⁴³Sc in the f7/2–p3/2–p1/2–f5/2 shell model with a contact force

⁴³Sc is modelled as one proton and two neutrons outside an inert ⁴⁰Ca core, in the finite basis of the orbits 0f7/2, 1p3/2, 1p1/2 and 0f5/2 at ε = 0, 2.1, 4 and 6.5 MeV. They interact only through the contact force −C b³ δ(r₁ − r₂), for oscillator orbitals of length b, with C = 40 MeV for pairs of isospin 0 and 50 MeV for isospin 1. Bound the ground-state energy E, the lowest of 472 levels.

Bounds are rounded outwards (lower ones down, upper ones up). Gaps come from the printed numbers, and each set of other percentages is rounded to sum to 100%, counting any unlisted rest.

Some diagonal elements of the interaction V, in MeV:
f7/2–f7/2, J = 0…7: −2.43, −1.02, −0.58, −0.48, −0.28, −0.46, −0.14, −0.79
f7/2–p3/2, J = 2…5: −0.38, −0.42, −0.03, −0.73 (T = 0) and −0.70, 0, −0.22, 0 (T = 1)
p3/2–p3/2, J = 0…3: −1.80, −0.86, −0.36, −0.86
Between J = 0 pairs in f7/2, p3/2, p1/2, f5/2, V ≈ [−2.43, −0.97, −0.68, −2.11; −0.97, −1.80, −1.27, −0.84; −0.68, −1.27, −0.90, −0.59; −2.11, −0.84, −0.59, −1.82].

Average over all determinants of protons (f7/2)¹, neutrons (f7/2)². Pair counts times means of the unrounded V, isospin 0 then 1, are (9/8)·(−0.649) + 1.875·(−0.347) for f7/2–f7/2. With Σε = 0, this centroid gives E ≤ −1.38.

H is the sum over 3 pairs of V + (ε₁ + ε₂)/2, whose lowest eigenvalues, with their (J, T), are at least −3.589 (0, 1), −2.142 (1, 0), −0.912 (2, 1) and −0.794 (7, 0). So E ≥ 3·(−3.589) ≥ −10.77.

Minimizing ⟨H⟩ over two-body density matrices that obey necessary conditions gives a lower bound. Coupled to good angular momentum, the matrix has 195 entries, with ⟨T²⟩ ≥ 3/4. D, Q and G require ⟨O†O⟩ ≥ 0 for O = aa, a†a† and a†a, and T1 and T2 require ⟨O†O + OO†⟩ ≥ 0 for a†a†a† and a†a†a, in blocks labelled by the rank and isospin of O. Where a row's optimum clearly violates a block not yet imposed, one is named.
conditions | blocks, largest size | E ≥ | gap | violated eigenvalue | time
D | 14, 8 | −10.77 | 177% | G(1, 0): −0.15 | 50 ms
DQ | 28, 8 | −10.77 | 177% | G(1, 0): −0.15 | 0.1 s
DG | 30, 13 | −6.36 | 47% | T2(7/2, 1/2): −0.016 | 0.2 s
DQG | 44, 13 | −6.36 | 47% | T2(7/2, 1/2): −0.016 | 0.2 s
+T1 | 63, 61 | −6.36 | 47% | T2(7/2, 1/2): −0.016 | 2 s
+T2 | 84, 183 | −6.14 | 40% | – | 38 s
From above, Hartree–Fock (0.3 s) gives −2.67 and diagonalization (472 states, 20 ms) gives −4.77. So −6.14 ≤ E ≤ −4.77 MeV, with the lower bound from the +T2 row, whose own certificate isn't printed. Gaps to that upper bound are shares of 3.39 MeV, the trial state's gain below the centroid.

In the trial state, the DQG certificate's squares make up its gap of 1.59 MeV (G 79%, D 21%). Of its 16 G blocks, these matter most. Listed, from unrounded values, are the lowest eigenvalue at the DQ optimum, the MeV lost if the block is dropped, its squares' value in the trial state, and the main transitions in its leading square.
block | eigenvalue | loss | value | transitions
(1, 0) | −0.15 | 0.072 | 0.12 | 50% f5/2→f5/2, 37% f5/2→f7/2, 5% f7/2→f7/2
(3, 0) | −0.15 | 0.050 | 0.34 | 26% f5/2→f7/2, 20% f5/2→f5/2, 18% p1/2→f7/2
(5, 0) | −0.15 | 0.037 | 0.39 | 65% f5/2→f7/2, 28% f7/2→f7/2
(7, 0) | −0.15 | 0.024 | 0.16 | 100% f7/2→f7/2
(6, 0) | −0.04 | 0.019 | 0.08 | 94% f5/2→f7/2, 6% f7/2→f5/2
(2, 0) | −0.07 | 0.016 | 0.08 | 44% p3/2→f7/2, 14% f5/2→p1/2, 10% f5/2→f7/2
(4, 0) | −0.07 | 0.013 | 0.08 | 60% p1/2→f7/2, 18% p3/2→f7/2, 10% f5/2→p3/2

The orbits' occupations (uncertified), and the number of pairs in the fullest J = 0 isotriplet, with I the total spin:
optimum | f7/2 | p3/2 | p1/2 | f5/2 | pairs | ⟨I²⟩
DQ | 2.34 | 0.34 | 0.10 | 0.22 | 3.00 | −40.2
DQG | 2.64 | 0.20 | 0.05 | 0.11 | 1.58 | 4.3
+T1 | 2.64 | 0.20 | 0.05 | 0.11 | 1.58 | 4.3
+T2 | 2.69 | 0.17 | 0.04 | 0.10 | 1.52 | 1.1
Hartree–Fock | 3.00 | 0 | 0 | 0 | 0.38 | 22.8
diagonalization | 2.80 | 0.11 | 0.02 | 0.07 | 1.04 | 15.8

With ⟨H⟩ ≤ −4.76 (just above the upper bound) added, the last rung proves that the lowest state has, on average, 1.64 to 3.00 nucleons in f7/2, 0.00 to 1.12 in p3/2, 0.00 to 0.49 in p1/2 and 0.00 to 0.55 in f5/2.